Jaynes–Cummings–Hubbard model on the ladder with unequal legs at filling 1/2

Each site of the infinite ladder with unequal legs (one leg of A sites and one of B sites) holds any number of photons a, and one two-level atom with lowering operator σ, so that n = a†a + σ†σ counts excitations. An A site (1/2 of all) has 2 AA bonds and 1 rung bond, and a B site has 2 BB bonds and 1 rung bond.
H = −Σ_AA K_ij − ½ Σ_BB K_ij − Σ_rung K_ij + Σ u_i, with K_ij = a_i†a_j + h.c. and u = −30(a†σ + σ†a), to which B sites add 8n.
Bound e, the lowest energy per site at mean density ⟨n⟩ = 1/2.

Bounds and percentage ranges are rounded outwards (lower ends down, upper ends up), and the tail's coefficients down. Gaps and other percentages come from the printed numbers.

Anderson's bound writes H as a sum of overlapping cluster Hamiltonians h, each at least its lowest level. A chemical potential handles the density: replacing u by v = u + 29n shifts e by 14.5. Each h conserves N = Σ n, so small N can be diagonalized (levels at or near the minimum are rounded down, to certified floors). For the tail of large N, h is bounded by a sum of one-site floors, since ±K_ij ≤ n_i + n_j, and a tangent to the lower polariton, −30√n, gives u ≥ −67/4 − (900/67)n before the shift on B.
An AA bond has h = −K₁₂ + (1/3)(v₁ + v₂). On |σ, σ⟩, |a, σ⟩, |a, a⟩, |aσ, 0⟩, |a², 0⟩ (symmetrized) it is [58/3, −10√2, 0, 0, 0; −10√2, 58/3, −10√2, −1, 0; 0, −10√2, 58/3, 0, −2; 0, −1, 0, 58/3, −10√2; 0, 0, −2, −10√2, 58/3]. For N = 0…2 the lowest levels are 0, −0.8458, −0.90892. For whole n the floor is (842/201)n − 67/12 ≥ 4.1n − 67/12 on each end, so h ≥ 4.1N − 67/6, which is at least 1.13333 from N = 3 on.
A BB bond has h = −½K₁₂ + ¼(v₁ + v₂). For N = 0…2 the lowest levels are 0, 1.4958, 3.4179. For whole n the floor is 5.3917n − 4.1875 ≥ 5n − 4.1875 on each end, so h ≥ 5N − 8.375, which is at least 1.625 from N = 2 on.
A rung bond, from A to B, has h = −K₁₂ + (1/3)v₁ + ½v₂. For N = 0…3 the lowest levels are 0, −0.40499, 2.8006, 8.0513. For whole n the floor is (842/201)n − 67/12 ≥ 4.1n − 67/12 on A and 10.783n − 8.375 ≥ 4.1n − 8.375 on B, so h ≥ 4.1N − 335/24, which is at least 2.44166 from N = 4 on.
So e ≥ −14.5 + 1/2 × (−0.90892) + 1/2 × 0 + 1/2 × (−0.40499) ≥ −15.1570.

Trial states bound e from above. The best Gutzwiller product of one-site states that was found has n = 1 on A, and n = 0 on B. On-site energy −15 and hopping 0 give, allowing 0.0001 for rounding errors, e ≤ −14.9999. Products of clusters of 2 sites, holding all the rung bonds, give −15.0174. Matrix-product states of bond dimension 2, 4, 8 and 12 give −15.0386, −15.0598, −15.0598 and −15.0599.

In the table, a cluster's bonds first have equal weights within a class, each with its share of its ends. Then each u, n and bond gets its own weight. The chemical potential is optimized for every entry. Sectors up to the listed N (lower for a row's smaller clusters) are certified one by one, on symmetric states, which hold the lowest level by Perron–Frobenius. A star is all the bonds at one site. An asterisk means that the tail's floor is reached, so a higher N could do better. Gaps from the reweighted bounds to −15.0599 are relative to T = 0.122, the size of the hopping energy in the matrix-product state.
clusters | sites | N ≤ | states in the largest sector | e ≥ (equal) | e ≥ (reweighted) | gap | seconds
bonds | 2, 2, 2 | 18 | 72 | −15.1567 | −15.1117* | 42% | 0.3
pairs of adjacent bonds of one class + rung bonds | 3, 3, 2 | 13 | 352 | −15.1262 | −15.0879* | 23% | 2
stars | 4, 4 | 17 | 6886 | −15.0924 | −15.0690* | 7.5% | 9
4-rings | 4 | 8 | 712 | −15.1008 | −15.1008 | 34% | 0.2
two 4-rings on one bond | 6 | 15 | 212696 | −15.0771 | −15.0687* | 7.2% | 130

For the two 4-rings on one bond, leaving the weights of n, of u or of the bonds unoptimized gives −15.0753, −15.0764 or −15.0728. With all weights free, also making equivalent sites agree on every P(n) up to n = 4 gives −15.0671. Thus −15.0671 ≤ e ≤ −15.0599, and the Gutzwiller bound is too high by 49% to 56% of T.

With the hopping scaled by s, using reweighted pairs of adjacent bonds of one class + rung bonds:
s | e ≥ | Gutzwiller e ≤
1/4 | −15.0052 | −14.9999
1/2 | −15.0212 (limited by the tail) | −14.9999
3/4 | −15.0473 (limited by the tail) | −14.9999
5/4 | −15.1363 (limited by the tail) | −14.9999
3/2 | −15.2000 (limited by the tail) | −14.9999
2 | −15.3677 (limited by the tail) | −15.0060
As e is concave in s, the true hopping energy at s = 1 is at least (−15.2 + 15.0599)/0.5 = −0.2802 and at most (−15.0599 + 15.0212)/0.5 = −0.0774.